Is there a bond in the 8kσu state of He₂³⁺?

An electron in ℝ³ has H = −½Δ − 2/r_A − 2/r_B in atomic units, with A and B fixed R apart. In ξ = (r_A+r_B)/R and η = (r_B−r_A)/R, the level that becomes 8k in the united atom, 8kσu, has axial angular momentum m = 0, no node in ξ and 7 nodes in η. With its energy E(R), does W = E + 4/R have a well, or dip under its limit at infinite R?

Bounds are rounded outwards (lower ones down, upper ones up), with distances after "good to" rounded up. The percentage and the limit on t come from the printed numbers, and are rounded down.

At large R, 8kσu becomes the antisymmetric pair of n = 4 parabolic states with n₁ = 0, n₂ = 3, at −1/8. There W ≈ −1/8 + 2/R − 18/R² − 156/R³ (uncertified), which repels at long range through the charges 2 and 1 of the fragments.

With E = −2p²/R², 2r_Ar_B(H−E) is the sum of X = −∂(ξ²−1)∂ + p²(ξ²−1) − 4Rξ on ξ > 1 and Y = −∂(1−η²)∂ + p²(1−η²) on |η| < 1. X's lowest eigenvalue α and Y's eighth β grow with p and cancel at the level, so 8kσu lies above a trial energy exactly when α + β > 0 there. On Laguerre and Legendre series, X and Y are diagonal plus a sum of squares. Dropping the squares beyond a cut gives exact floors under α and β, and zeroing the coefficients beyond it gives ceilings. At R = 44, cuts at N Laguerre and L Legendre terms of the right parity give:
N | L | W ≥ | W ≤ | above −1/8?
2 | 5 | −0.2009 | −0.0759 | undecided
2 | 6 | −0.1052 | −0.0869 | yes
2 | 7 | −0.0959 | −0.0907 | yes
3 | 8 | −0.0916 | −0.0913 | yes

By the virial theorem the product RE falls as R grows, with slope −⟨−½Δ⟩. So a floor under E at R keeps W ≥ −1/8 inwards as far as (RE + 4)/(−1/8). From R = 150:
E(150) ≥ −0.14, so RW ≥ 150×(−0.14) + 4 = −17, good to 136.
E(136) ≥ −0.141, so RW ≥ 136×(−0.141) + 4 = −15.176, good to 122.
E(122) ≥ −0.143, so RW ≥ 122×(−0.143) + 4 = −13.446, good to 108.
E(108) ≥ −0.146, so RW ≥ 108×(−0.146) + 4 = −11.768, good to 95.
E(95) ≥ −0.149, so RW ≥ 95×(−0.149) + 4 = −10.155, good to 82.
E(82) ≥ −0.153, so RW ≥ 82×(−0.153) + 4 = −8.546, good to 69.
E(69) ≥ −0.159, so RW ≥ 69×(−0.159) + 4 = −6.971, good to 56.
E(56) ≥ −0.168, so RW ≥ 56×(−0.168) + 4 = −5.408, good to 44.
E(44) ≥ −0.183, so RW ≥ 44×(−0.183) + 4 = −4.052, good to 33.
E(33) ≥ −0.202, so RW ≥ 33×(−0.202) + 4 = −2.666, good to 22.
E(22) ≥ −0.198, so RW ≥ 22×(−0.198) + 4 = −0.356, good to 3.
E(3) ≥ −0.126, so RW ≥ 3×(−0.126) + 4 = 3.622, which isn't negative.
These 12 steps (30 ms) prove W ≥ −1/8 for all R ≤ 150. They exclude neither a well above −1/8 nor one beyond 150. The 2/R alone would allow steps of 2/(1/8) ≈ 16; the first is 14, and the shortest but the last 11.

At R = 44, E ≤ −0.18225 lies at least 0.0572 under −1/8, which is at least 62.9% of the repulsion 4/44. Multiplying both charges by t and dividing R by t multiplies E by t² and the repulsion by t³, so 8kσu would dip under its limit for t < 0.629.